Delsarte–Yudin bounds for 110 particles on the sphere S⁴ with the Coulomb repulsion 1/r

N = 110 classical particles lie on the unit sphere in ℝ⁵, and r is the chord between two. The energy E sums 1/r over all 5995 pairs, and E₀ is its minimum.

Bounds are rounded outwards (lower ones down, upper ones up). Gaps come from the printed bounds, and shares of the gap are rounded so that they add up.

With t = x·y = 1 − r²/2, a pair has f(t) = 1/(2 − 2t)^(1/2). The zonal polynomials of S⁴ are P₁ = t, P₂ = (5t² − 1)/4, P₃ = (7t³ − 3t)/4, P₄ = (21t⁴ − 14t² + 1)/8, P₅ = (33t⁵ − 30t³ + 5t)/8, P₆ = (429t⁶ − 495t⁴ + 135t² − 5)/64, P₇ = (715t⁷ − 1001t⁵ + 385t³ − 35t)/64, … By the addition theorem, each structure factor S_k = 1 + (1/55) Σ_pairs P_k(t) is a sum of squares. For h = Σ c_k P_k,
E = 6050 c₀ − 55 h(1) + Σ_pairs (f − h) + 55 Σ_(k≥1) c_k S_k,
so E₀ ≥ 6050 c₀ − 55 h(1) if h ≤ f and c₁, c₂, … ≥ 0.

Where should h touch f? The uniform moments are ⟨t^j⟩ = 0, 1/5, 0, 3/35, 0, 1/21, 0, 1/33, 0, … If S₁ to S_m vanished, a particle's 109 partners would have Σ t^j = 110⟨t^j⟩ − 1 = −1, 21, −1, 59/7, −1, 89/21, −1, 7/3, −1, … up to j = m. Rule m, the Gauss or Radau quadrature for these sums, puts w partners at each root t of a polynomial. As f's derivatives are nonnegative, its Hermite interpolant there is an h ≤ f. Each has c_k ≥ 0, and proves E₀ ≥ 55 Σ w f. The last column is the rule's own 1 + Σ w P_(m+1)(t), which no real configuration can make negative. All entries are calculated from the unrounded t and w.
m | polynomial | t (w) | f(t) | lower bound | S_(m+1)
1 | 109t + 1 | −0.009 (109) | 0.7039 | 4219 | −26
2 | (t + 1)(27t − 5) | −1 (17.88), 5/27 (91.13) | 0.5000, 0.7833 | 4417 | −29
3 | 26t² + t − 5 | −0.458 (53.25), 0.420 (55.75) | 0.5856, 0.9283 | 4561.2 | −11
4 | (t + 1)(35t² − 8t − 5) | −1 (5.21), −0.281 (61.58), 0.509 (42.21) | 0.5000, 0.6249, 1.009 | 4602.6 | −12
5 | 63t³ + 7t² − 25t − 1 | −0.669 (23.81), −0.040 (56.46), 0.597 (28.73) | 0.5474, 0.6935, 1.115 | 4631.4 | −5.4
6 | (t + 1)(42t³ − 7t² − 14t + 1) | −1 (1.94), −0.537 (32.59), 0.070 (51.01), 0.634 (23.46) | 0.5000, 0.5704, 0.7332, 1.168 | 4640.09 | −4.5
7 | 63t⁴ + 21t³ − 35t² − 7t + 2 | −0.793 (10.22), −0.364 (36.03), 0.167 (42.87), 0.657 (19.88) | 0.5280, 0.6054, 0.7748, 1.208 | 4644.07 | −0.46
8 | (t + 1)(33t⁴ + 9t³ − 18t² − 3t + 1) | −1 (0.31), −0.763 (11.43), −0.344 (35.67), 0.175 (41.94), 0.659 (19.65) | 0.5000, 0.5325, 0.6100, 0.7787, 1.210 | 4644.25 | 4.5
At m = 9, 33t⁵ + 231t⁴ + 54t³ − 126t² − 23t + 7 has a root outside (−1, 1). Rule 8 has S₁₀ = 4.4, S₁₁ = −3.2, S₁₂ = −0.15, S₁₃ = 1.7, S₁₄ = 1.2.

For an explicit h of degree 7, round the nodes to −0.8, −0.8, −0.35, −0.35, 0.15, 0.15, 0.65, 0.65 (doubled where h is tangent). Calculated unrounded and shown to 6 decimals, f's divided differences are
order 0: 0.527046, 0.527046, 0.608581, 0.608581, 0.766965, 0.766965, 1.195229, 1.195229
order 1: 0.146402, 0.181187, 0.2254, 0.316769, 0.451156, 0.856527, 1.707469
order 2: 0.077302, 0.098251, 0.182737, 0.268774, 0.810743, 1.701884
order 3: 0.046554, 0.088933, 0.172075, 0.541968, 1.782283
order 4: 0.04461, 0.087517, 0.369894, 1.240315
order 5: 0.045166, 0.194742, 0.870421
order 6: 0.103156, 0.465985
order 7: 0.250227
h = 0.527046 + 0.146402(t + 0.8) + 0.077302(t + 0.8)² + 0.046554(t + 0.8)²(t + 0.35) + 0.04461(t + 0.8)²(t + 0.35)² + 0.045166(t + 0.8)²(t + 0.35)²(t − 0.15) + 0.103156(t + 0.8)²(t + 0.35)²(t − 0.15)² + 0.250227(t + 0.8)²(t + 0.35)²(t − 0.15)²(t − 0.65)
= 0.70693 + 0.354834t + 0.270442t² + 0.192678t³ + 0.102214t⁴ + 0.230209t⁵ + 0.440962t⁶ + 0.250227t⁷
= 0.790778 + 0.530135 P₁ + 0.431218 P₂ + 0.334681 P₃ + 0.232768 P₄ + 0.140734 P₅ + 0.065785 P₆ + 0.022398 P₇.
Here f − h = (t + 0.8)²(t + 0.35)²(t − 0.15)²(t − 0.65)² f⁽⁸⁾(ξ)/40320 ≥ 0, h(1) = 2.548497 and E₀ ≥ 4644.0.

Rule 8 violates S₁₁ ≥ 0. Linear programs go further, with h ≤ f proved in interval arithmetic.
degree | k > 8 held at S_k ≈ 0 | nearest shells t (w) with w ≥ 0.01, uncertified | lower bound | next S_k ≤ −0.002 (k ≤ 26) | seconds
11 | 11 | −0.255 (28.76), 0.196 (39), 0.661 (19.19) | 4644.53 | S₁₂ = −1.6 | 0.08
12 | 11, 12 | −0.161 (21.84), 0.209 (36.24), 0.663 (19) | 4644.61 | S₁₃ = −1.2 | 0.08
13 | 11, 12, 13 | −0.028 (19.58), 0.239 (30.01), 0.665 (18.6) | 4644.80 | S₁₈ = −0.020 | 0.07
18 | 11, 12, 13, 18 | −0.029 (19.59), 0.239 (30.06), 0.665 (18.6) | 4644.80 | S₂₁ = −0.18 | 0.08
26 | 11, 12, 13, 21 | −0.029 (19.3), 0.239 (30.12), 0.665 (18.6) | 4644.80 | – | 0.1

The best of 1000 numerical descents has, numerically, 30 kinds of site, with t from −0.934 to 0.742. Its verified energy gives 4644.80 ≤ E₀ ≤ 4646.13. Random positions average 4796.0, so the correlation energy (the amount that the upper bound saves) is 149.9. Relative to the correlation energy, the gap is 285% at degree 1, 153% at 2, 57% at 3, 29% at 4, 9.8% at 5, 4.0% at 6, 1.4% at 7, 1.3% at 8, 1.1% at 11, 1.0% at 12, 0.89% at 13, 0.89% at 18 and 0.89% at 26.

Of the remaining gap of 1.33, Σ (f − h) supplies 61.3% (all shares are uncertified, and from unrounded values). Here the trial's pairs are assigned to the relaxed optimum's nearest shell in t:
r | partners, relaxed | partners, trial | share of gap
0.819 | 18.6 | 19.58 | 49.3%
1.234 | 30.1 | 28.98 | 6.3%
1.434 | 19.3 | 18.04 | 0.3%
1.600 | 3.15 | 11.13 | under 0.1%
1.662 | 23.9 | 15.49 | 0.1%
1.805 | 8.20 | 9.96 | 0.4%
1.919 | 5.76 | 5.82 | 4.9%
The S_k supply 38.7%, with 2.7% from those that the next table leaves out. Forbidding P_k at degree 26 adds the last column to the relative gap. A 0 means zero within the solvers' tolerance.
k | c_k | relaxed S_k | trial S_k | share of gap | loss
1 | 0.532 | 0 | 1.6×10⁻⁹ | under 0.1% | 803%
2 | 0.434 | 0 | 4.3×10⁻⁵ | 0.1% | 242%
6 | 0.0706 | 0 | 0.018 | 5.4% | 7.9%
7 | 0.0260 | 0 | 0.050 | 5.4% | 2.4%
8 | 0 | 0.65 | 1.4 | 0% | 0
9 | 0 | 4.1 | 3.3 | 0% | 0
10 | 0 | 2.1 | 1.3 | 0% | 0
11 | 0.00682 | 0 | 0.40 | 11.3% | 0.34%
12 | 0.00370 | 0 | 0.44 | 6.8% | 0.18%
13 | 0.00341 | 0 | 0.49 | 7.0% | 0.12%

No slack term can exceed the gap, so a ground state has every r ≥ 0.27 (by interval bounds on the last f − h; the trial's least is 0.719) and S₁ ≤ 1.33/(55c₁) ≤ 0.046, or |Σx| ≤ 2.3.